Six-state clock model on the stuffed honeycomb lattice, with J₁, J₁′ and J₂

The infinite stuffed honeycomb lattice consists of the integer points (x, y), of type A where x − y is divisible by 3 and B elsewhere, with metric R² = x² + xy + y². Each site has an angle φ that is a multiple of 60°, and H = Σ 2J cos(φᵢ − φⱼ), counting each pair once, with couplings labelled by symmetry class.

class | R² | example | pairs per site
1 | 1 | (0,0) to (1,0), A–B | 2
1′ | 1 | (1,0) to (0,1), B–B | 1
2 | 3 | (2,0) to (0,1), B–B | 2

Bound the ground-state energy per site, E₀, for (J₁, J₁′, J₂) = (3, −2, 2), (−10, −5, 6), (−1, 1, 1) and (1, 1, 1).

With spatial averages C = ⟨2cos(φᵢ − φⱼ)⟩, the energy per site is E = 2J₁C₁ + J₁′C₁′ + 2J₂C₂. An inequality that holds in every state of a small cluster can be averaged over all the cluster's symmetry images. That makes it a linear constraint on these moments in any configuration, periodic or not. Below, a, b, c, … are the values on a cluster's sites, in order, and brackets give the classes of their pairs. Each step adds a constraint that the last optimum violates, and minimizes E again. The steps were picked from a wider search, with the final certificate known.

For (3, −2, 2), E = 6C₁ − 2C₁′ + 4C₂. Term by term, E ≥ −24 at the moments (C₁, C₁′, C₂) = (−2, 2, −2).
On the triangle a (−1,0), b (0,0), c (0,1) [ab, bc in class 1; ac in 2], with [ab] for 2cos(a − b), 3[ab] + 2[ac] + 3[bc] ≥ −8 in all 6³ states, so L₁ = 4 + 3C₁ + C₂ ≥ 0. It was −4 at the last optimum; now linear programming gives E ≥ −16 at (−2/3, 2, −2).
On the triangle a (1,0), b (2,0), c (0,1) [ab, ac in 1′; bc in 2], −3[ab] − 3[ac] + 2[bc] ≥ −8 in all 6³ states, so L₂ = 4 − 3C₁′ + C₂ ≥ 0. It was −4; now E ≥ −40/3 at (−2/3, 2/3, −2).
On (2,0), (0,1), (1,2) [all pairs in class 2], [ab] + [ac] + [bc] ≥ −3 in all 6³ states, so L₃ = 1 + C₂ ≥ 0. It was −1; now E ≥ −12 at (−1, 1, −1).
On the centred triangle a (1,−1), b (−1,0), c (0,0), d (0,1) [ac, bc, cd in 1; ab, ad, bd in 2], 2[ab] + 3[ac] + 2[ad] + 3[bc] + 2[bd] + 3[cd] ≥ −10 in all 6⁴ states, so L₄ = 10 + 9C₁ + 6C₂ ≥ 0. It was −5; now E ≥ −88/9 at (−14/9, 14/9, 2/3).
On the sites of L₄, 2[ab] + 5[ac] + 2[ad] + 5[bc] + 2[bd] + 5[cd] ≥ −18 in all 6⁴ states, so L₅ = 6 + 5C₁ + 2C₂ ≥ 0. It was −4/9; now E ≥ −86/9 at (−4/3, 13/9, 1/3).
On the centred triangle a (1,−1), b (1,0), c (2,0), d (0,1) [ab, bc, bd in 1′; ac, ad, cd in 2], −5[ab] + 2[ac] + 2[ad] − 5[bc] − 5[bd] + 2[cd] ≥ −18 in all 6⁴ states, so L₆ = 6 − 5C₁′ + 2C₂ ≥ 0. It was −5/9; now E ≥ −28/3 at (−4/3, 4/3, 1/3).
The certificate is E + 28/3 = (1/3)L₄ + (3/5)L₅ + (2/5)L₆, in which no term is negative. From above, a search of periodic cells suggests φ = 300° at (0,0), (2,1), (1,2); φ = 240° at (2,0), (0,2), (1,4); φ = 180° at (1,0), (0,1), (2,2); φ = 120° at (1,−1), (−1,1), (0,3); φ = 60° at (0,−1), (−1,0), (1,1); otherwise φ = 0°, with periods (3,−3), (3,3) (18-site cell). Per cell 2cos(φᵢ − φⱼ) sums to −48 over 36, 24 over 18 and 12 over 36 pairs, which matches the optimum, so E₀ = −28/3.
Relative to the ordering energy (a uniformly random configuration’s energy minus this one’s), 28/3, the gap went 157%, 71%, 43%, 29%, 4.8%, 2.4%, 0, and dropping one constraint reopens it to 11% (L₄), 2.9% (L₅) or 2.4% (L₆). For general couplings the multipliers are (J₁′ + 5J₂ − 2J₁)/6 on L₄, (10J₁ − 3J₁′ − 15J₂)/10 on L₅ and −J₁′/5 on L₆. Varying J₁′ alone, the proof holds for −4 ≤ J₁′ ≤ 0. Below −4 the structure is beaten by φ = 180° on type A and φ = 0° on type B, with moments (−2, 2, 2). Above 0 it is beaten by φ = 300° where x + y ≡ 0 mod 2; otherwise φ = 120° (6-site cell), with moments (−2/3, −2/3, −2/3).

For (−10, −5, 6), E = −20C₁ − 5C₁′ + 12C₂. With L₁ to L₆, E ≥ −56 at (2, 4/5, −1).
On the sites of L₁, −3[ab] + 2[ac] − 3[bc] ≥ −8 in all 6³ states, so L₇ = 4 − 3C₁ + C₂ ≥ 0. It was −3; now E ≥ −36 at (1, 4/5, −1).
On the sites of L₄, 2[ab] − 3[ac] + 2[ad] − 3[bc] + 2[bd] − 3[cd] ≥ −10 in all 6⁴ states, so L₈ = 10 − 9C₁ + 6C₂ ≥ 0. It was −5; now E ≥ −274/9 at (14/9, 22/15, 2/3).
On the sites of L₄, 2[ab] − 5[ac] + 2[ad] − 5[bc] + 2[bd] − 5[cd] ≥ −18 in all 6⁴ states, so L₉ = 6 − 5C₁ + 2C₂ ≥ 0. It was −4/9; now E ≥ −88/3 at (4/3, 4/3, 1/3).
The certificate is E + 88/3 = L₆ + (5/6)L₈ + (5/2)L₉. Take φ = 300° where x + y ≡ 0 mod 6; φ = 240° for 5; φ = 180° for 4; φ = 120° for 3; φ = 60° for 2; otherwise φ = 0° (18-site cell). Per cell 2cos(φᵢ − φⱼ) sums to 48 over 36, 24 over 18 and 12 over 36 pairs, which matches the optimum, so E₀ = −88/3.
Relative to the ordering energy, 88/3, the gap went 91%, 23%, 3.8%, 0, and dropping one constraint reopens it to 1.9% (L₆), 9.1% (L₈) or 3.8% (L₉). The simpler choice of φ = 300° at (0,1), (0,2); φ = 180° at (2,1), (1,2); otherwise φ = 240°, with periods (3,0), (0,3) (9-site √3×√3 cell) has moments (4/3, 8/9, 1/3), so the certificate's nonzero term is L₆ = 20/9, and it lies 20/9 above the lower bound.

For (−1, 1, 1), E = −2C₁ + C₁′ + 2C₂. With L₁ to L₉, E ≥ −44/9 at (4/9, −2, −1).
On the sites of L₂, 3[ab] + 3[ac] + 2[bc] ≥ −8 in all 6³ states, so L₁₀ = 4 + 3C₁′ + C₂ ≥ 0. It was −3; now E ≥ −35/9 at (4/9, −1, −1).
On the sites of L₆, [ab] + 2[ac] + 2[ad] + [bc] + [bd] + 2[cd] ≥ −6 in all 6⁴ states, so L₁₁ = 2 + C₁′ + 2C₂ ≥ 0. It was −1; now E ≥ −166/45 at (38/45, −6/5, −2/5).
On the rhombus a (0,0), b (1,0), c (−1,1), d (0,1) [ab, ac, ad in 1; bd, cd in 1′; bc in 2], −2[ab] − 2[ac] − 3[ad] + 2[bc] + 3[bd] + 3[cd] ≥ −10 in all 6⁴ states, so L₁₂ = 10 − 7C₁ + 6C₁′ + 2C₂ ≥ 0. It was −176/45; now E ≥ −10/3 at (2/3, −2/3, −2/3).
The certificate is E + 10/3 = (5/33)L₈ + (5/11)L₁₁ + (1/11)L₁₂. Take φ = 240° where x − y ≡ 0, 1, 5 mod 6; otherwise φ = 60° (6-site cell). Per cell 2cos(φᵢ − φⱼ) sums to 8 over 12, −4 over 6 and −8 over 12 pairs, which matches the optimum, so E₀ = −10/3.
Relative to the ordering energy, 10/3, the gap went 47%, 17%, 11%, 0, and dropping one constraint reopens it to 13% (L₈), 11% (L₁₁) or 11% (L₁₂). As C₁′ = −2/3 − (7/66)L₈ + (2/11)L₁₁ + (3/22)L₁₂, any configuration within ε of E₀ has −2/3 − (7/10)ε ≤ C₁′ ≤ −2/3 + (3/2)ε.

For (1, 1, 1), E = 2C₁ + C₁′ + 2C₂. With L₁ to L₁₂, E ≥ −166/45 at (−38/45, −6/5, −2/5).
On the sites of L₁₂, 2[ab] + 2[ac] + 3[ad] + 2[bc] + 3[bd] + 3[cd] ≥ −10 in all 6⁴ states, so L₁₃ = 10 + 7C₁ + 6C₁′ + 2C₂ ≥ 0. It was −176/45; now E ≥ −10/3 at (−2/3, −2/3, −2/3).
The certificate is E + 10/3 = (5/33)L₄ + (5/11)L₁₁ + (1/11)L₁₃. Take φ = 300° where x + y ≡ 0 mod 2; otherwise φ = 120° (6-site cell). Per cell 2cos(φᵢ − φⱼ) sums to −8 over 12, −4 over 6 and −8 over 12 pairs, which matches the optimum, so E₀ = −10/3.
Relative to the ordering energy, 10/3, the gap went 11%, 0, and dropping one constraint reopens it to 13% (L₄), 11% (L₁₁) or 11% (L₁₃). As C₁′ = −2/3 − (7/66)L₄ + (2/11)L₁₁ + (3/22)L₁₃, any configuration within ε of E₀ has −2/3 − (7/10)ε ≤ C₁′ ≤ −2/3 + (3/2)ε.

The searches whose results were kept took 0.3 s.